Raising a lower bound a few Pauli strings at a time: one C=C bond of vinyl chloride with its C2–Cl bond stretched to 3.00 Å

Vinyl chloride (C₂H₃Cl, SMILES C=CCl, with its heavy atoms numbered from the left), with its C2–Cl bond stretched from 1.72 to 3.00 Å. Bond lengths in Å: C1–C2 1.32. We keep 4 electrons in 4 localized RHF/cc-pVDZ orbitals, and freeze the other 28. Filled in the mean field: 1 = σ(C1–C2), 2 = π(C1–C2). Empty: 3 = π*(C1–C2), 4 = σ*(C1–C2).

Let a_p and b_p remove an up and a down electron from orbital p, and E_pq = a_p†a_q + b_p†b_q. Then H = Σ h_pq E_pq + ½ Σ (pq|rs) (E_pq E_rs − δ_qr E_ps) is defined by these rounded integrals, with h_pq = h_qp and (pq|rs) = (qp|rs) = (rs|pq). Any others are set to zero. That can drop small repulsion integrals, apart from their mean field, which we add to h. With that and the rounding, this H is only a model of the active space. Energies are in millihartree.
h11 = −2769, h22 = −1934, h33 = −1655, h44 = −1416, h14 = 29, h23 = 29
(11|11) = 769, (11|22) = 531, (11|33) = 520, (11|44) = 683, (22|22) = 467, (22|33) = 470, (22|44) = 507, (33|33) = 504, (33|44) = 525, (44|44) = 663
(12|12) = 72, (13|13) = 26, (14|14) = 142, (23|23) = 138, (24|24) = 30, (34|34) = 42
(11|14) = −11, (11|23) = −9, (22|14) = −12, (22|23) = −14, (33|14) = 8, (33|23) = 10, (44|14) = 6, (44|23) = 5
(12|13) = −4, (12|24) = −5, (12|34) = 50, (13|24) = 27, (14|23) = 106

Number the spin orbitals so that c_p = a_p and c_(p+4) = b_p. The Jordan–Wigner transformation gives each a qubit, with c_j = Z_1⋯Z_(j−1)(X_j + iY_j)/2, so that its occupation is (1 − Z_j)/2. Then H is the average of this sum and its image under the exchange of up and down, j ↔ j + 4:
−4162.25 + 770.5 Z1 + 312.5 Z2 − 9 Z3 − 523.5 Z4 + 25 Y2Y3 + 25 X2X3 + 229.5 Z1Z2 + 247 Z1Z3 + 270.5 Z1Z4 + 192.25 Z1Z5 + 265.5 Z1Z6 + 260 Z1Z7 + 341.5 Z1Z8 + 166 Z2Z3 + 238.5 Z2Z4 + 116.75 Z2Z6 + 235 Z2Z7 + 253.5 Z2Z8 + 241.5 Z3Z4 + 126 Z3Z7 + 262.5 Z3Z8 + 165.75 Z4Z8 + 2.5 Z1Y2Y3 + 2.5 Z1X2X3 + 4.5 Z1Y6Y7 + 4.5 Z1X6X7 + 3.5 Y1Z3Y4 − 4 Y1Z2Y4 + 3.5 X1Z3X4 − 4 X1Z2X4 + 7 Y2Y3Z6 + 7 X2X3Z6 − 2.5 Y2Y3Z4 − 5 Y2Y3Z7 − 2.5 Y2Y3Z8 − 2.5 X2X3Z4 − 5 X2X3Z7 − 2.5 X2X3Z8 + 25 Y1Z2Z3Y4 + 25 X1Z2Z3X4 − 39.5 Y1X2X3Y4 − 28 Y1Y2Y3Y4 + 11.5 Y1Y2X3X4 + 18 Y1Y2Y5Y6 + 36 Y1Y2X5X6 + 25 Y1Y2Y7Y8 + 25 Y1Y2X7X8 + 11.5 X1X2Y3Y4 − 28 X1X2X3X4 + 18 X1X2X5X6 + 25 X1X2Y7Y8 + 25 X1X2X7X8 − 39.5 X1Y2Y3X4 + 34.5 Y2Y3Y6Y7 + 69 Y2Y3X6X7 + 34.5 X2X3X6X7 + 10.5 Y3Y4Y7Y8 + 21 Y3Y4X7X8 + 10.5 X3X4X7X8 + 5.5 Y1Z2Z3Y4Z5 + 5.5 X1Z2Z3X4Z5 − 2 Y1Z2Y3Y5Y6 − 2 X1Z2X3Y5Y6 − 2.5 Y1Y2Y6Z7Y8 − 2.5 Y1Y2X6Z7X8 − 2 Y1Z2Y3X5X6 + 6 Y1Z2Z3Y4Z6 − 4 Y1Z2Z3Y4Z7 − 3 Y1Z2Z3Y4Z8 − 2 X1Z2X3X5X6 − 2.5 X1X2Y6Z7Y8 − 2.5 X1X2X6Z7X8 + 6 X1Z2Z3X4Z6 − 4 X1Z2Z3X4Z7 − 3 X1Z2Z3X4Z8 + 6.5 Y1Z2Y3Y5Z6Y7 + 13 Y1Z2Y3X5Z6X7 + 13.5 Y1Z2Y3Y6Z7Y8 + 13.5 Y1Z2Y3X6Z7X8 + 53 Y1Z2Z3Y4Y6Y7 + 53 Y1Z2Z3Y4X6X7 + 6.5 X1Z2X3X5Z6X7 + 13.5 X1Z2X3Y6Z7Y8 + 13.5 X1Z2X3X6Z7X8 + 53 X1Z2Z3X4Y6Y7 + 53 X1Z2Z3X4X6X7 + 7.5 Y2Z3Y4Y6Z7Y8 + 15 Y2Z3Y4X6Z7X8 + 7.5 X2Z3X4X6Z7X8 + 35.5 Y1Z2Z3Y4Y5Z6Z7Y8 + 71 Y1Z2Z3Y4X5Z6Z7X8 + 35.5 X1Z2Z3X4X5Z6Z7X8

E₀ is the lowest energy of this finite-basis H for N↑ = 2 up and N↓ = 2 down electrons. ⟨H⟩ is linear in the moments, the expectation values of Pauli strings. As H is real, we can take the state to be real. Then strings with an odd number of Y's have moment zero, and so do those that change N↑ by an odd number. We also average the state over the exchange, so that images have the same moment. Minimizing ⟨H⟩ over all values of the moments that meet a chosen set of necessary conditions is a semidefinite program, and gives a lower bound (the moment or sum-of-squares hierarchy, or bootstrap).

The conditions that we impose are:
- Box bounds: every moment is within ±1.
- The square O†O has ⟨O†O⟩ ≥ 0 for every real combination O of the operators in a chosen basis, so that their moment matrix ⟨A†B⟩ is positive semidefinite. The basis can hold 1 and any string that is quadratic in the fermions: a single Z, or X or Y on each of two qubits with Z's between them, times i if it has one Y. The matrix has two blocks: mixed, for those that change N↑ by one, and same-spin, for the others. A moment enters the program when it first appears in H or in a condition, so a larger basis can bring new unknowns. So we test a candidate on the known part of its matrix, leaving out the operators whose products with it are new moments.
- Sum rules: ⟨(2N↑ − 4)P⟩ = ⟨(2N↓ − 4)P⟩ = 0 for every operator P that the basis can hold, where 2N↑ = 4 − Z1 − Z2 − Z3 − Z4 and 2N↓ = 4 − Z5 − Z6 − Z7 − Z8.

This H is small enough to diagonalize, so we do that first. To make a trial state, we take the main kets of the exact lowest state, and optimize and round their amplitudes. This trial state, which we don't normalize, gives an upper bound. Its kets give the qubits in order, with Z = 1 on 0 and Z = −1 on 1.
ψ = 200|11001100⟩ − 38|10101010⟩ + 10|01011010⟩ + 10|10100101⟩ − 10|01010101⟩ + 5|00111100⟩ + 5|10010110⟩ + 5|01101001⟩ + 5|11000011⟩ − 3|10011001⟩ + 3|00110011⟩
Its energy is U ≈ −6240.118, and its correlation energy, counted from its first ket, is 50. By the gap we mean U minus the lower bound, and by a gain or loss a rise or fall of the lower bound. We also use E₀ to judge our progress and decide when to stop.

We start with these operators in the basis:
Block same-spin: 1
The bound is then −7625.

At each step we look for single operators or small groups that would rule out the current minimizer, and shortlist them, mainly by cheap estimates that use ψ. We try each candidate by solving again, and keep the one that raises the bound most per operator. Those that we show or work through are picked afterwards: the winner, and a sample that favours large gains and violations. Choices are made before rounding, and ties or very near ties are broken arbitrarily. Gains, losses and computed bounds follow from the rounded gaps, so a very small gain or loss shows as zero. Moments, matrix entries, weights and other diagnostics are each rounded from unrounded values, so they can disagree in the last digits, or show as zero when small. Numbers are computed in floating point unless they are called proved. Proved bounds are rounded outwards, and the windows between them come from the printed numbers, as do percentages. By the minimizer we mean the optimal moments, taken near their analytic centre if they aren't unique.

The dual solution is a certificate: it writes ⟨H⟩ as the bound plus nonnegative terms, such as weighted squares. A term's slack is its value in ψ, so the slacks add up to the gap and show where the bound, or ψ, falls short. In a tight certificate, an operator's square can therefore have a large weight only if the operator nearly annihilates ψ. A certificate's split into squares isn't unique, so squares that we quote in different places can come from different splits.

Step 1. The gap is 1385. We try 14 candidates, and show 7.
Terms with most slack, taking at most one from each block: 71(1 + ⟨Y1Z2Z3Y4X5Z6Z7X8⟩) has 64; 53(1 + ⟨Y1Z2Z3Y4Y6Y7⟩) has 48; 53(1 + ⟨Y1Z2Z3Y4X6X7⟩) has 48.
The off-diagonal moments that lower the minimizer's energy most, relative to ψ, are ⟨Y1Z2Z3Y4X5Z6Z7X8⟩ = −1 (−0.10 in ψ; coefficient 71 in ⟨H⟩, counting every term with this moment), ⟨Y1Z2Z3Y4Y6Y7⟩ = −1 (−0.09 in ψ; coefficient 53 in ⟨H⟩), ⟨Y1Z2Z3Y4X6X7⟩ = −1 (−0.09 in ψ; coefficient 53 in ⟨H⟩) and ⟨X1Z2Z3X4Y6Y7⟩ = −1 (−0.09 in ψ; coefficient 53 in ⟨H⟩).
Gains from some candidates: Y1Z2Z3Y4, Y2Y3 and X5Z6Z7X8 → 138; Y1Z2Z3Y4, Y2Y3 and X6X7 → 137; Y1Z2Z3Y4, Z5 and X6X7 → 95; X1Z2Z3X4, X2X3 and Y6Y7 → 137; X1Z2Z3X4, Z5 and Y6Y7 → 95; X1Z2Z3X4, Y5Z6Z7Y8 and Y6Y7 → 138; iY3Z4X5, Y3Z4Y5 and iX3Z4Y5 → 116.
A larger group can help where its members can't. So when progress is slow, we may also add many of a block's operators at once, and repeatedly drop those that the certificate needs least. Of the groups along the way that are small enough for one step (never over 14) and keep over 15% of the gain that the pruning starts with, we take the one that gains most per operator. Blocks that lack fewer than four operators are left out. A dash means that the operators added gain too little to be worth pruning, or that pruning left no such group. In blocks same-spin and mixed the pruning starts from only 40 of the missing operators.
block | missing operators | gain from all | group left by pruning | its gain | per operator
same-spin | 56 | 1377 | X1Z2Z3X4, Z2, iY2X3, X2X3, Z3, Z4, Y6Y7, Z7 | 442 | 55
mixed | 64 | 1106 | Y1Z2Z3Z4Y5, X1Z2Z3Z4X5, iX1Z2Z3Z4Y5, X1Z2Z3Z4Z5Z6Z7X8, iY2Z3Z4Z5X6, X2Z3Z4Z5X6, iX2Z3Z4Z5Y6, X2Z3Z4Z5Z6X7, X2Z3Z4Z5Z6Z7X8, iX2Z3Z4Z5Z6Z7Y8, iY3Z4X5, Y3Z4Y5, Y3Z4Z5Y6, Y3Z4Z5Z6Y7 | 435 | 31
We keep X1Z2Z3X4, Z2, iY2X3, X2X3, Z3, Z4, Y6Y7 and Z7.

Step 2. The gap is 943. We try 18 candidates, and show 9.
Terms with most slack: 71(1 + ⟨Y1Z2Z3Y4X5Z6Z7X8⟩) has 64; 53(1 + ⟨Y1Z2Z3Y4Y6Y7⟩) has 48; 53(1 + ⟨Y1Z2Z3Y4X6X7⟩) has 48.
(a) The minimizer has ⟨Y1X2X3Y4⟩ = 1 (0.03 in ψ; coefficient −39.5 in ⟨H⟩), ⟨X1Z2Z3X4Y6Y7⟩ = −1.00 (−0.09 in ψ; coefficient 53 in ⟨H⟩) and ⟨Y1Z2Z3Y4X5Z6Z7X8⟩ = −1 (−0.10 in ψ; coefficient 71 in ⟨H⟩). For O = X1Z2Z3X4 + Y5Z6Z7Y8 + Y6Y7,
⟨O†O⟩ = 3 + 2⟨Y1Z2Z3Y4X5Z6Z7X8⟩ + 2⟨X1Z2Z3X4Y6Y7⟩ − 2⟨Y1X2X3Y4⟩ = 3.00 − 2.00 − 2.00 − 2.00 = −3.00, against 2.6 in ψ.
Adding Y5Z6Z7Y8 would constrain ⟨Y1Z2Z3Y4X5Z6Z7X8⟩, ⟨Y1Z2Z3Y4X6X7⟩, ⟨Y1X2X3Y4⟩, ⟨Y1Z2Z3Y4Z7⟩ and 3 more, whose box-bound terms have slack 64 + 48 + 38 + 5 + 13 = 168. It gains 148.
(b) The minimizer has ⟨Z1Y2Y3⟩ = −1 (0.00 in ψ; coefficient 2.5 in ⟨H⟩), ⟨Z1Z8⟩ = −0.99 and ⟨Y2Y3Z8⟩ = −0.03. For O = Z5 + 0.7 Z4 + 0.7 Y6Y7,
⟨O†O⟩ = 1.98 + 1.4⟨Z1Z8⟩ + 1.4⟨Z1Y2Y3⟩ + 0.98⟨Y2Y3Z8⟩ = 1.98 − 1.39 − 1.40 − 0.03 = −0.84, against 0.60 in ψ.
Adding Z5 would constrain ⟨Z1Y2Y3⟩ and ⟨Z1Z6⟩, whose box-bound terms have slack 3 + 2 = 5. It gains 6.
Gains from other candidates: Y2Y3 and Y5Z6Z7Y8 → 247; Y2Y3, Y5Z6Z7Y8 and X5Z6Z7X8 → 302; Y2Y3 and X5Z6Z7X8 → 160; X5Z6Z7X8 → 108; Z6 → 28; Z8 → 79; iY4Z5Z6Z7X8, Y4Z5Z6Z7Y8 and X4Z5Z6Z7X8 → 58.
We keep Y5Z6Z7Y8.

Step 3. The gap is 795. We try 18 candidates, and show 11.
(a) The minimizer has ⟨X1X2X3X4⟩ = 1 (0.02 in ψ; coefficient −28 in ⟨H⟩), ⟨Y1Z2Z3Y4Y6Y7⟩ = −1 (−0.09 in ψ; coefficient 53 in ⟨H⟩) and ⟨Y1Z2Z3Y4X5Z6Z7X8⟩ = −0.97 (−0.10 in ψ; coefficient 71 in ⟨H⟩). For O = X1Z2Z3X4 + Y2Y3 + Y5Z6Z7Y8,
⟨O†O⟩ = 3 − 2⟨X1X2X3X4⟩ + 2⟨Y1Z2Z3Y4X5Z6Z7X8⟩ + 2⟨Y1Z2Z3Y4Y6Y7⟩ = 3.00 − 2.00 − 1.94 − 2.00 = −2.94, against 2.6 in ψ.
Adding Y2Y3 would constrain ⟨Y1Z2Z3Y4Y6Y7⟩, ⟨X1X2X3X4⟩, ⟨Y2Y3Y6Y7⟩ and ⟨Y2Y3Z4⟩, whose box-bound terms have slack 48 + 27 + 22 + 3 = 100. It gains 99.
(b) The minimizer has ⟨Z4Z8⟩ = −1 (0.99 in ψ) and ⟨Z4⟩ = 1.00. For O = Z4 + Z8 − 1,
⟨O†O⟩ = 3 + 2⟨Z4Z8⟩ − 4⟨Z4⟩ = 3.00 − 2.00 − 4.00 = −3.00, against 1.0 in ψ.
Adding Z8 would constrain ⟨Z4Z8⟩, ⟨X1Z2Z3X4Z8⟩, ⟨X2X3Z8⟩ and ⟨Y2Y3Z4⟩, whose box-bound terms have slack 33 + 9 + 7 + 3 = 52. It gains 77.
Gains from other candidates: iX1Z2Z3Y4 → 66; Z5 → 6; X5Z6Z7X8 → 89; Z6 → 28; iY6X7 → 15; X6X7 → 83; iX6Y7 → 15; iY4Z5Z6Z7X8, Y4Z5Z6Z7Y8 and X4Z5Z6Z7X8 → 56; Y4Z5Z6Z7Y8, X4Z5Z6Z7X8 and iX4Z5Z6Z7Y8 → 56.
We keep Y2Y3. To see why Y2Y3 and iY2X3 go together, note that Y2Y3|11001100⟩ = iY2X3|11001100⟩. So this ket of ψ is annihilated by Y2Y3 − iY2X3. Its square averages to 0.15 in ψ, against 1.0 for Y2Y3 alone. The new certificate has Y2Y3 in the square of iY2X3 − 0.56 X2X3 − 0.56 Y2Y3 − 0.23 X1Z2Z3X4 + …, with weight 108, and its cross terms with Y2Y3 supply all of the coefficient −28 of ⟨X1X2X3X4⟩ in ⟨H⟩.

In tables, O combines the new operators, and perhaps some already in the basis, so that its square has a negative average at the minimizer.

Step 4. The gap is 696. We try 18 candidates, and show 10.
Off the diagonal, the energy is lowered most by ⟨Y1Z2Z3Y4X5Z6Z7X8⟩ = −1.00 (−0.10 in ψ; coefficient 71 in ⟨H⟩), ⟨X1Z2Z3X4X6X7⟩ = −1 (−0.09 in ψ; coefficient 53 in ⟨H⟩) and ⟨X1Z2Z3X4Y6Y7⟩ = −1.00 (−0.09 in ψ; coefficient 53 in ⟨H⟩).
The minimizer has ⟨Y1Z2Z3Y4X5Z6Z7X8⟩ = −1.00 (−0.10 in ψ; coefficient 71 in ⟨H⟩) and ⟨Z1⟩ = −1.00. For O = Y5Z6Z7Y8 + 0.7 X1Z2Z3X4 + 0.7 iX5Z6Z7Y8,
⟨O†O⟩ = 1.98 + 1.4⟨Y1Z2Z3Y4X5Z6Z7X8⟩ + 1.4⟨Z1⟩ = 1.98 − 1.40 − 1.40 = −0.82, against 0.46 in ψ.
Adding iX5Z6Z7Y8 would bring in the new moment ⟨X1Z2Z3Y4Y6X7⟩. It gains 53.
Other candidates:
add | O | ⟨O†O⟩ | in ψ | gain
iY1Z2Z3X4 | X1Z2Z3X4 − 0.7 iY1Z2Z3X4 + 0.7 Y6Y7 | −0.82 | 0.48 | 72
Y1Z2Z3Y4 | Y1Z2Z3Y4 − Y2Y3 + X2X3 | −3.0 | 1.0 | 48
iX1Z2Z3Y4 | iX1Z2Z3Y4 + 0.9 iY2X3 + 0.8 X1Z2Z3X4 − 0.7 Y2Y3 | −2.1 | 0.09 | 84
Z6 | Z2 + Z3 + Z6 | −2.9 | 1.0 | 29
Z6, X6X7, Z8 | Z4 + 0.6 Z8 − 0.5 Z6 − 0.4 X6X7 − 0.9 | −3.5 | 1.6 | 151
X6X7 | X1Z2Z3X4 + Y5Z6Z7Y8 + X6X7 | −3.0 | 2.6 | 83
iX6Y7 | Y6Y7 + 0.7 X1Z2Z3X4 + 0.7 iX6Y7 | −0.67 | 0.57 | 19
Z8 | Z4 + Z8 − 1 | −3.0 | 1.0 | 69
iY4Z5Z6Z7X8, X4Z5Z6Z7X8, iX4Z5Z6Z7Y8 | iY4Z5Z6Z7X8 + X4Z5Z6Z7X8 + iX4Z5Z6Z7Y8 | −3.0 | 1.0 | 53
We keep iX1Z2Z3Y4. Note that iX1Z2Z3Y4|11001100⟩ = −X1Z2Z3X4|11001100⟩. So this ket of ψ is annihilated by iX1Z2Z3Y4 + X1Z2Z3X4. Its square averages to 0.026 in ψ, against 1.0 for iX1Z2Z3Y4 alone. The new certificate has iX1Z2Z3Y4 in the square of X1Z2Z3X4 + iX1Z2Z3Y4 + 0.11 Y5Z6Z7Y8 + 0.02 iY2X3 + …, with weight 283, and its cross terms with iX1Z2Z3Y4 supply all of the coefficient 11.5 of ⟨X1X2Y3Y4⟩ in ⟨H⟩.

Step 5. The gap is 612. We try 18 candidates, and show 10.
Terms with most slack: 53(1 + ⟨X1Z2Z3X4X6X7⟩) has 48; 36(1 + ⟨Y1Y2X5X6⟩) has 36.
(a) The minimizer has ⟨X1Z2Z3X4X6X7⟩ = −1 (−0.09 in ψ; coefficient 53 in ⟨H⟩), ⟨X1Z2Z3X4X5Z6Z7X8⟩ = −1 (−0.10 in ψ; coefficient 35.5 in ⟨H⟩) and ⟨X1Y2Y3X4⟩ = 0.07. For O = X5Z6Z7X8 + 0.7 X1Z2Z3X4 + 0.7 X2X3,
⟨O†O⟩ = 1.98 + 1.4⟨X1Z2Z3X4X5Z6Z7X8⟩ + 1.4⟨X1Z2Z3X4X6X7⟩ − 0.98⟨X1Y2Y3X4⟩ = 1.98 − 1.40 − 1.40 − 0.07 = −0.89, against 1.7 in ψ.
Adding X5Z6Z7X8 would constrain ⟨X1Z2Z3X4X6X7⟩, ⟨X1Z2Z3X4X5Z6Z7X8⟩ and ⟨X1Z2Z3X4Z8⟩, whose box-bound terms have slack 48 + 32 + 9 = 89. It gains 83.
(b) The minimizer has ⟨Y1Y2Y3Y4⟩ = 1 (0.02 in ψ; coefficient −28 in ⟨H⟩), ⟨X2X3X6X7⟩ = −1 (−0.36 in ψ; coefficient 34.5 in ⟨H⟩), ⟨Y1Z2Z3Y4X6X7⟩ = −0.05 and ⟨Y1Z2Z3Y4X5Z6Z7X8⟩ = −0.05. For O = X6X7 + 0.6 X1Z2Z3X4 + 0.6 X2X3 + 0.6 Y5Z6Z7Y8,
⟨O†O⟩ = 2.08 + 1.2⟨X1Z2Z3X4X6X7⟩ + 1.2⟨X2X3X6X7⟩ − 1.2⟨Y1Y2Y3Y4⟩ − 0.72⟨X1Y2Y3X4⟩ + 0.72⟨Y1Z2Z3Y4X5Z6Z7X8⟩ + 0.72⟨Y1Z2Z3Y4X6X7⟩ = 2.08 (diagonal) − 3.72 (cross terms) = −1.64, against 1.4 in ψ.
Adding X6X7 would constrain ⟨X1Z2Z3X4X6X7⟩, ⟨Y1Y2Y3Y4⟩, ⟨X2X3X6X7⟩, ⟨X2X3Z8⟩ and ⟨X2X3Z6⟩, whose box-bound terms have slack 48 + 27 + 22 + 7 + 2 = 106. It gains 98.
Gains from other candidates: iY1Z2Z3X4 and iX2Y3 → 14; Y1Z2Z3Y4 → 74; X5Z6Z7X8, Z6 and Z8 → 152; Z6 → 29; Z6, X6X7 and Z8 → 165; iY6X7 → 3; Z8 → 70; iY4Z5Z6Z7X8, Y4Z5Z6Z7Y8 and X4Z5Z6Z7X8 → 54.
We keep X6X7.

Step 6. The gap is 514. We try 16 candidates, and show 8.
(a) The minimizer has ⟨Z4Z8⟩ = −1 (0.99 in ψ) and ⟨Z4⟩ = 1.00. For O = Z4 + Z8 − 1,
⟨O†O⟩ = 3 + 2⟨Z4Z8⟩ − 4⟨Z4⟩ = 3.00 − 2.00 − 4.00 = −3.00, against 1.0 in ψ.
Adding Z8 would constrain ⟨Z4Z8⟩ and ⟨X1Z2Z3X4Z8⟩, whose box-bound terms have slack 33 + 9 = 42. It gains 65.
(b) The minimizer has ⟨Z2Z6⟩ = −1 (0.99 in ψ), ⟨Z2Z3⟩ = −1.00 and ⟨Z2Z7⟩ = −0.99. For O = Z2 + Z3 + Z6,
⟨O†O⟩ = 3 + 2⟨Z2Z3⟩ + 2⟨Z2Z6⟩ + 2⟨Z2Z7⟩ = 3.00 − 2.00 − 2.00 − 1.98 = −2.98, against 1.0 in ψ.
Adding Z6 would constrain ⟨Z2Z6⟩, whose box-bound term has slack 25. It gains 25.
Gains from other candidates: iY1Z2Z3X4 and iX2Y3 → 11; Y1Z2Z3Y4 → 58; iY5Z6Z7X8 → 20; X5Z6Z7X8 → 57; iY4Z5Z6Z7X8, X4Z5Z6Z7X8 and iX4Z5Z6Z7Y8 → 56; Y4Z5Z6Z7Y8, X4Z5Z6Z7X8 and iX4Z5Z6Z7Y8 → 56.
We keep Z8. Note that Z8|11001100⟩ = |11001100⟩. So this ket of ψ is annihilated by Z8 − 1. Its square averages to 0.026 in ψ, against 1.0 for Z8 alone. The new certificate has Z8 in the square of Z8 + 0.59 Z4 − 0.45 Z2 − 1.93 + …, with weight 14.

Step 7. The gap is 449. We try 16 candidates, and show 9.
Terms with most slack: 36(1 + ⟨Y1Y2X5X6⟩) has 36; 36(1 + ⟨Y1Z2Z3Y4Y5Z6Z7Y8⟩) has 32.
(a) The minimizer has ⟨Y1Y2X5X6⟩ = −1 (0.01 in ψ; coefficient 36 in ⟨H⟩) and ⟨Z1⟩ = −1.00. For O = iY1Z2Z3Z4Z5X6 − 0.7 X1Z2Z3Z4Z5X6 + 0.7 iX2Z3Z4Y5,
⟨O†O⟩ = 1.98 + 1.4⟨Z1⟩ + 1.4⟨Y1Y2X5X6⟩ = 1.98 − 1.40 − 1.40 = −0.82, against 0.61 in ψ.
Adding iY1Z2Z3Z4Z5X6, X1Z2Z3Z4Z5X6 and iX2Z3Z4Y5 would constrain ⟨Y1Y2X5X6⟩, whose box-bound term has slack 36. They gain 34.
(b) The minimizer has ⟨Y1X2X3Y4⟩ = 0.99 (0.03 in ψ; coefficient −39.5 in ⟨H⟩), ⟨Y1Z2Z3Y4Y5Z6Z7Y8⟩ = −1 (−0.10 in ψ; coefficient 35.5 in ⟨H⟩) and ⟨Y1Z2Z3Y4Y6Y7⟩ = 0.11. For O = Y1Z2Z3Y4 + 0.6 iX1Z2Z3Y4 + 0.6 Y2Y3 + 0.6 Y5Z6Z7Y8,
⟨O†O⟩ = 2.08 + 1.2⟨Z1⟩ − 1.2⟨Y1X2X3Y4⟩ + 1.2⟨Y1Z2Z3Y4Y5Z6Z7Y8⟩ + 0.72⟨Y1Z2Z3Y4Y6Y7⟩ = 2.08 − 1.20 − 1.19 − 1.20 + 0.08 = −1.43, against 0.69 in ψ.
Adding Y1Z2Z3Y4 would constrain ⟨Y1Z2Z3Y4Y5Z6Z7Y8⟩, whose box-bound term has slack 32. It gains 52.
Gains from other candidates: Z5 → 2; iY5Z6Z7X8 → 15; X5Z6Z7X8 → 45; iX5Z6Z7Y8 → 19; Z6 → 2; iX6Y7 → 6; iY1Z2Z3Z4X5, Y1Z2Z3Z4Y5 and X2Z3Z4Z5X6 → 34.
We keep Y1Z2Z3Y4. Note that Y1Z2Z3Y4|11001100⟩ = −iX1Z2Z3Y4|11001100⟩. So this ket of ψ is annihilated by Y1Z2Z3Y4 + iX1Z2Z3Y4. Its square averages to 0.025 in ψ, against 1.0 for Y1Z2Z3Y4 alone. The new certificate has Y1Z2Z3Y4 in the square of Y1Z2Z3Y4 + 0.86 iX1Z2Z3Y4 − 0.13 X1Z2Z3X4 + 0.08 Y5Z6Z7Y8 + …, with weight 211, and its cross terms with Y1Z2Z3Y4 supply all of the coefficient 35.5 of ⟨Y1Z2Z3Y4Y5Z6Z7Y8⟩ in ⟨H⟩.

Step 8. The gap is 397. We try 15 candidates, and show 7.
(a) The minimizer has ⟨Y1Y2X5X6⟩ = −1 (0.01 in ψ; coefficient 36 in ⟨H⟩) and ⟨Z1⟩ = −0.98. For O = Y1Z2Z3Z4Y5 + 0.7 iX1Z2Z3Z4Y5 − 0.7 X2Z3Z4Z5X6,
⟨O†O⟩ = 1.98 + 1.4⟨Z1⟩ + 1.4⟨Y1Y2X5X6⟩ = 1.98 − 1.37 − 1.40 = −0.79, against 0.61 in ψ.
Adding Y1Z2Z3Z4Y5, iX1Z2Z3Z4Y5 and X2Z3Z4Z5X6 would constrain ⟨Y1Y2X5X6⟩, whose box-bound term has slack 36. They gain 29.
(b) The minimizer has ⟨X1Z2Z3X4Z6⟩ = −1.00 (0.00 in ψ; coefficient 6 in ⟨H⟩), ⟨X1Z2Z3X4X5Z6Z7X8⟩ = −1 (−0.10 in ψ; coefficient 35.5 in ⟨H⟩), ⟨Z1Z4⟩ = −1.00, ⟨X1Z3X4⟩ = 0.00, ⟨Y1Z2Z3Y4Z6⟩ = 0.00 and ⟨Y1Z2Z3Y4X5Z6Z7X8⟩ = −0.10. For O = X5Z6Z7X8 + 0.6 X1Z2Z3X4 + 0.6 Z2 − 0.6 Y5Z6Z7Y8,
⟨O†O⟩ = 2.08 + 1.2⟨X1Z2Z3X4X5Z6Z7X8⟩ + 1.2⟨X1Z2Z3X4Z6⟩ + 1.2⟨Z1Z4⟩ + 0.72⟨X1Z3X4⟩ − 0.72⟨Y1Z2Z3Y4X5Z6Z7X8⟩ − 0.72⟨Y1Z2Z3Y4Z6⟩ = 2.08 (diagonal) − 3.53 (cross terms) = −1.45, against 0.84 in ψ.
Adding X5Z6Z7X8 would constrain ⟨X1Z2Z3X4X5Z6Z7X8⟩, whose box-bound term has slack 32. It gains 32.
Gains from other candidates: Y1Y2, X3X4 and Y7Y8 → 23; Z5 → 9; Z5 and Z6 → 9; iY5Z6Z7X8 and iX6Y7 → 10; Z6 → 9.
We keep X5Z6Z7X8. Note that X5Z6Z7X8|11001100⟩ = Y5Z6Z7Y8|11001100⟩. So this ket of ψ is annihilated by X5Z6Z7X8 − Y5Z6Z7Y8. Its square averages to 0.006 in ψ, against 1.0 for X5Z6Z7X8 alone. The new certificate has X5Z6Z7X8 in the square of iX1Z2Z3Y4 + 0.81 X5Z6Z7X8 − 0.66 Y5Z6Z7Y8 + 0.6 X1Z2Z3X4 + …, with weight 37, and its cross terms with X5Z6Z7X8 supply all of the coefficient 35.5 of ⟨X1Z2Z3X4X5Z6Z7X8⟩ in ⟨H⟩.

Step 9. The gap is 365. We try 13 candidates, and show 4.
Off the diagonal, the energy is lowered most by ⟨Y1Y2X5X6⟩ = −1 (0.01 in ψ; coefficient 36 in ⟨H⟩), ⟨Y1Y2Y7Y8⟩ = −1 (−0.01 in ψ; coefficient 25 in ⟨H⟩) and ⟨Y1Y2X7X8⟩ = −1 (−0.01 in ψ; coefficient 25 in ⟨H⟩).
Gains from some candidates: Y1Y2, X1X2 and Y5Y6 → 34; Y1Y2, X1X2 and X5X6 → 34; Y1Y2, X3X4 and X5X6 → 23; Y1Z2Z3Z4Y5, iX1Z2Z3Z4Y5 and X2Z3Z4Z5X6 → 29.
We again add many operators at once and prune them. In blocks same-spin and mixed the pruning starts from only 40 of the missing operators.
block | missing operators | gain from all | group left by pruning | its gain | per operator
same-spin | 41 | 357 | Y1Y2, X1X2, Y3Y4, Y5Y6, X5X6, X7X8 | 175 | 29
mixed | 64 | 347 | iY1Z2Z3Z4Z5X6, iY1Z2Z3Z4Z5Z6X7, X1Z2Z3Z4Z5X6, X1Z2Z3Z4Z5Z6X7, Y2Z3Z4Z5Z6Z7Y8, iX2Z3Z4Y5, iX2Z3Z4Z5Z6Z7Y8 | 83 | 12
We keep Y1Y2, X1X2, Y3Y4, Y5Y6, X5X6 and X7X8.

Step 10. The gap is 190.4. We try 30 candidates.
Terms with most slack: the square of Y1Y2 + 0.99 Y3Y4 + 0.99 X1X2 + 0.75 X7X8 + … with weight 15 has 25; 15(1 + ⟨Y2Z3Y4X6Z7X8⟩) has 15.
Off the diagonal, the energy is lowered most by ⟨Y1Y2X5X6⟩ = −0.86 (0.01 in ψ; coefficient 36 in ⟨H⟩), ⟨Y2Z3Y4X6Z7X8⟩ = −1 (−0.03 in ψ; coefficient 15 in ⟨H⟩), ⟨Y1Z2Y3X5Z6X7⟩ = −1 (0.00 in ψ; coefficient 13 in ⟨H⟩) and ⟨Y1Z2Y3Y6Z7Y8⟩ = −1 (−0.05 in ψ; coefficient 13.5 in ⟨H⟩).
As a check, we then solve for each operator not yet in block same-spin, with these gains: Z1 → 0.0; iY1X2 → 0.4; iY1Z2X3 → 0.0; Y1Z2Y3 → 3.8; iY1Z2Z3X4 → 0.0; iX1Y2 → 0.4; X1Z2X3 → 3.8; iX1Z2Y3 → 0.0; iY2Z3X4 → 0.0; Y2Z3Y4 → 4.8; iX2Y3 → 0.0; X2Z3X4 → 4.8; iX2Z3Y4 → 0.0; iY3X4 → 18.8; X3X4 → 18.2; iX3Y4 → 12.1; Z5 → 8.2; iY5X6 → 0.4; iY5Z6X7 → 0.0; Y5Z6Y7 → 3.6; iY5Z6Z7X8 → 0.0; iX5Y6 → 1.3; X5Z6X7 → 3.6; iX5Z6Y7 → 0.0; iX5Z6Z7Y8 → 0.0; Z6 → 8.2; iY6X7 → 0.0; iY6Z7X8 → 0.0; Y6Z7Y8 → 4.4; iX6Y7 → 0.0; X6Z7X8 → 4.4; iX6Z7Y8 → 0.0; iY7X8 → 8.7; Y7Y8 → 23.9; iX7Y8 → 15.2.
The best of these is also the best of our candidates. We keep Y7Y8. The new certificate has Y7Y8 in the square of Y1Y2 + X1X2 + 0.9 X7X8 + 0.76 Y3Y4 + 0.48 Y7Y8 + …, with weight 15, and its cross terms with Y7Y8 supply all of the coefficient 10.5 of ⟨Y3Y4Y7Y8⟩ in ⟨H⟩.

Steps 11 to 20, showing only what we keep:
step | gap | add | O | ⟨O†O⟩ | in ψ | gain
11 | 166.5 | X3X4 | X7X8 + 0.9 Y3Y4 + 0.9 X3X4 | −2.1 | 1.2 | 15.0
12 | 151.5 | Z5 | Z2 − Z5 + 0.6 Z3 − 0.6 Z4 | −0.53 | 0.039 | 9.5
13 | 142.0 | Y1Z2Y3, X2Z3X4, Y6Z7Y8 | Y1Z2Y3 + X2Z3X4 − 0.9 Y5Y6 + 0.9 Y6Z7Y8 | −4.5 | 3.6 | 27.1
14 | 114.9 | X5Z6X7 | X5Z6X7 − 0.9 Y1Y2 − 0.9 X1X2 | −2.3 | 1.1 | 22.2
15 | 92.7 | iY2Z3X4, Y2Z3Y4, X6Z7X8 | Y2Z3Y4 − 0.6 iY2Z3X4 + 0.6 X5Z6X7 + 0.6 X6Z7X8 | −1.5 | 0.82 | 38.3
16 | 54.4 | iX1Z2Y3 | Y1Z2Y3 + 0.7 iX1Z2Y3 + 0.7 Y6Z7Y8 | −0.72 | 0.53 | 22.3
17 | 32.1 | Y5Z6Y7 | Y1Z2Y3 + 0.7 iX1Z2Y3 + 0.7 Y5Z6Y7 | −0.80 | 0.59 | 7.6
18 | 24.48 | X1Z2X3 | X1Z2X3 + 0.8 X5Z6X7 + 0.7 iX1Z2Y3 | −0.69 | 0.83 | 7.02
19 | 17.46 | iY1Z2X3 | X1Z2X3 − 0.9 iY1Z2X3 + 0.6 X5Z6X7 − 0.4 Y5Z6Y7 | −0.17 | 0.11 | 3.28
20 | 14.18 | iY1Z2Z3X4 | iX1Z2Z3Y4 + 0.9 iY1Z2Z3X4 − 0.8 X2X3 + 0.7 iY2X3 − 0.38 X6X7 | −0.019 | 0.025 | 1.84

Step 21. The gap is 12.34. We try 16 candidates, and show 5.
Off the diagonal, the energy is lowered most by ⟨Y2Y3X6X7⟩ = −0.48 (−0.36 in ψ; coefficient 69 in ⟨H⟩), ⟨Y3Y4Y7Y8⟩ = −0.71 (0.01 in ψ; coefficient 10.5 in ⟨H⟩), ⟨X3X4X7X8⟩ = −0.71 (0.01 in ψ; coefficient 10.5 in ⟨H⟩) and ⟨Y1Y2Y7Y8⟩ = −0.19 (−0.01 in ψ; coefficient 25 in ⟨H⟩).
Gains from some candidates: iX2Z3Y4 → 0.44; iY3X4 → 0.11; iX5Y6 → 0.18; iX6Z7Y8 → 0.39; X2Z3Z4Z5Z6Z7X8, iX2Z3Z4Z5Z6Z7Y8 and Y4Z5Y6 → 0.24.
We again add many operators at once and prune them. In block mixed the pruning starts from only 40 of the missing operators.
block | missing operators | gain from all | group left by pruning | its gain | per operator
same-spin | 20 | 4.38 | iY5X6, iX5Y6 | 2.70 | 1.35
mixed | 64 | 6.99 | Y2Z3Z4Z5Z6Y7, X2Z3Z4Z5Z6X7, iX2Z3Z4Z5Z6Y7, iY3Z4Z5X6 | 2.94 | 0.74
We keep iY5X6 and iX5Y6.

With 38 operators added, the bound is −6249.76 and the gap is 9.64. We stop here to keep the program small.

Gains from completing one block: same-spin → 1.68; mixed → 5.57.
Putting every allowed operator into the basis would leave a gap of 1.703.

A cheaper search takes the candidate with the highest score per operator at each step, without trying the others. Let −v be the lowest eigenvalue that the candidate's block would have at the minimizer, and s the average in ψ of that eigenvector's square. From the same start, each score picks up to 13 operators, and stops sooner if it finds no candidate that fits. These are its picks, and the gap after each:
By the violation v: Z1, Y5Z6Z7Y8 and Y6Y7 → 1292; Z3 → 1287; Z2 → 1191; Z7 → 1062; Z8 → 993; X1Z2Z3X4 → 893; X2X3 → 787; X5Z6Z7X8 → 731; X6X7 → 672; iY5Z6Z7X8 → 555; iX6Y7 → 467.
By the relative violation v/(v + s): Z1 and Z5 → 1298; Z4 → 1229; Z8 → 1186; Z3 → 1157; Z7 → 1142; Y1Z2Z3Y4 → 1067; X1Z2Z3X4 → 1042; Y6Y7 → 966; X6X7 → 943; Y2Y3 → 807; iY2X3 → 773; iX1Z2Z3Y4 → 586.
By their product v²/(v + s): Y1Z2Z3Y4, Z5 and Y6Y7 → 1290; Z3 → 1150; Z4 → 1067; Z6 → 996; Y2Y3 → 933; X5Z6Z7X8 → 833; X6X7 → 732; Y5Z6Z7Y8 → 675; X2X3 → 673; X1Z2Z3X4 → 672; iY2X3 → 532.
The search above, which also added many operators at once and pruned them, left 449 after 13 operators.

The sum-of-squares certificate for the conditions that we chose, rounded to rational numbers and verified in exact arithmetic, proves E₀ ≥ −6249.76. These are some of its main squares:
weight | operator | slack
297 | Y1Z2Z3Y4 − 0.82 iY1Z2Z3X4 + 0.25 iX1Z2Z3Y4 + 0.16 Y2Y3 + … | 1.6
117 | iY2Z3X4 + 0.82 iY1Z2X3 − 0.73 Y2Z3Y4 − 0.56 X1Z2X3 + … | 1.8
94 | iY2X3 − 0.73 X2X3 + 0.64 iY1Z2Z3X4 + 0.52 iX1Z2Z3Y4 + … | 1.4
48 | X1Z2Z3X4 + 0.7 iX1Z2Z3Y4 − 0.28 iY1Z2Z3X4 + 0.21 X2X3 + … | 0.3
29 | X5X6 + 0.97 Y5Y6 − 0.9 iY5X6 + 0.87 iX5Y6 + … | 0.7
29 | Z3 + 0.82 Z2 − 0.82 Z5 − 1.08 + … | 1.0

With the trial state, we have proved −6249.76 ≤ E₀ ≤ −6240.11, a window of 9.65, or 19% of ψ's correlation energy. Our earlier diagonalization gave E₀ ≈ −6240.48, so the lower bound is off by 9.28 and the upper by 0.37.